Two bosons in a triple well, in one dimension

Two bosons (ħ = m = 1) move in the continuum on the whole line, in the potential v(x) = −4 exp(−(x + 3)²) − 5 exp(−x²) − 4 exp(−(x − 3)²). They have the Gaussian repulsion w(r) = exp(−r²). E is the lowest level, and E′ the second level.

Bounds, including those on v, orbital energies and Onsager's cost, are rounded outwards (lower ones down, upper ones up). Tabulated gaps and the percentage recovered come from the printed numbers.

Cutting the line at ±7 with Neumann conditions can only lower E, and v ≥ −0.001 outside. With one or two particles out there, their repulsion dropped and the rest bounded as below, the energy is at least −3.623 − 0.001 = −3.624 or −2 × 0.001 = −0.002. So a lower bound for |x| < 7 holds on the whole line, up to −3.624.

Inside the cuts, orbitals 1 to 7 have energies of at least −3.623, −2.789, −2.785, −1.426, −0.873, −0.646, 0.007. Dropping w gives E ≥ −2 × 3.623 = −7.246.

Onsager: w is positive definite, so the two particles with countercharges 0.2, 1.2 and 0.2 at −3, 0 and 3 have energy ≥ 0, self-terms included. In place of their repulsion, v gains 0.2w(|x + 3|) + 1.2w(|x|) + 0.2w(|x − 3|), at a cost of ½(2 + 0.2² + 1.2² + 0.2²)w(0) + 0.48w(3) + 0.04w(6) ≤ 1.761. The new levels inside the cuts give E ≥ −2 × 2.669 − 1.761 = −7.099, recovering 21% of w's effect (about 0.701).

A preliminary trial state gives E ≤ −6.54. Bazley's inequality w ≥ P[P(w + c)⁻¹P]⁻¹P − c holds for any projection P and shift c > 0. If P keeps the orbital products with energy under the cutoff −6.54 + c, all others stay at or above −6.54, and a finite matrix gives the bound. For the orbitals (1,1) alone, ⟨w⟩ ≈ 0.732 would become 1/1.515 − 0.1 ≈ 0.560 at c = 0.1. The cutoff −6.44 keeps one state and gives −6.686. The best trial state's main configurations in the first eight orbitals have these uncertified weights.
orbitals | energy | in that matrix's lowest state | in the best trial state (hard-wall orbitals)
(1,1) | −2 × 3.623 = −7.246 | 1.0000 | 0.9046
(1,3) | −3.623 − 2.785 = −6.408 | left out | 0.0916
(1,5) | −3.623 − 0.873 = −4.496 | left out | 0.0011
(4,4) | −2 × 1.426 = −2.852 | left out | 0.0009
(1,7) | −3.623 + 0.007 = −3.616 | left out | 0.0008
(4,6) | −1.426 − 0.646 = −2.072 | left out | 0.0002
all others | – | under 0.0005 | 0.0008

Rayleigh–Ritz with walls at ±7 gives upper bounds, and gaps are relative to w's effect, 0.701.
c | cutoff | Neumann states | lower | upper | gap | time
0.1 | −6.44 | 1 | −6.69 | −6.51 | 26% | 20 ms
0.7 | −5.84 | 3 | −6.586 | −6.531 | 7.8% | 20 ms
3 | −3.54 | 14 | −6.550 | −6.534 | 2.3% | 30 ms
5 | −1.54 | 35 | −6.5459 | −6.5434 | 0.36% | 30 ms
10 | 3.46 | 118 | −6.54520 | −6.54500 | 0.029% | 40 ms
30 | 23.46 | 445 | −6.5451634 | −6.5451614 | 0.00029% | 0.19 s
At the fixed cutoff 3.46, c = 0.5 gives −6.547382, c = 5 gives −6.545356, c = 10 gives −6.545194 and c = 11 gives only the omitted states' 3.46 − 11 = −7.54. Altogether −6.5451634 ≤ E ≤ −6.5451614. Even without w, the enclosures of the orbital energies would leave a gap of 1.2×10⁻⁶.

The same method encloses the other states.
state | bound without w (inside the cuts) | main orbitals and weight | lower | upper | minus E
second level | −6.412 | (1,2), over 99% | −6.4016332 | −6.4016282 | [0.1435282, 0.1435352]
third level | −6.408 | (1,3), 91% | −6.3802624 | −6.3802601 | [0.1648990, 0.1649033]

Other repulsions give:
w | E | E′ − E
0.1 exp(−r²) | [−7.17229, −7.17228] | [0.76193, 0.76195]
0.25 exp(−r²) | [−7.06354, −7.06352] | [0.65481, 0.65484]
0.5 exp(−r²) | [−6.88456, −6.88455] | [0.47837, 0.47839]
1.5 exp(−r²) | [−6.41180, −6.41179] | [0.01422, 0.01424]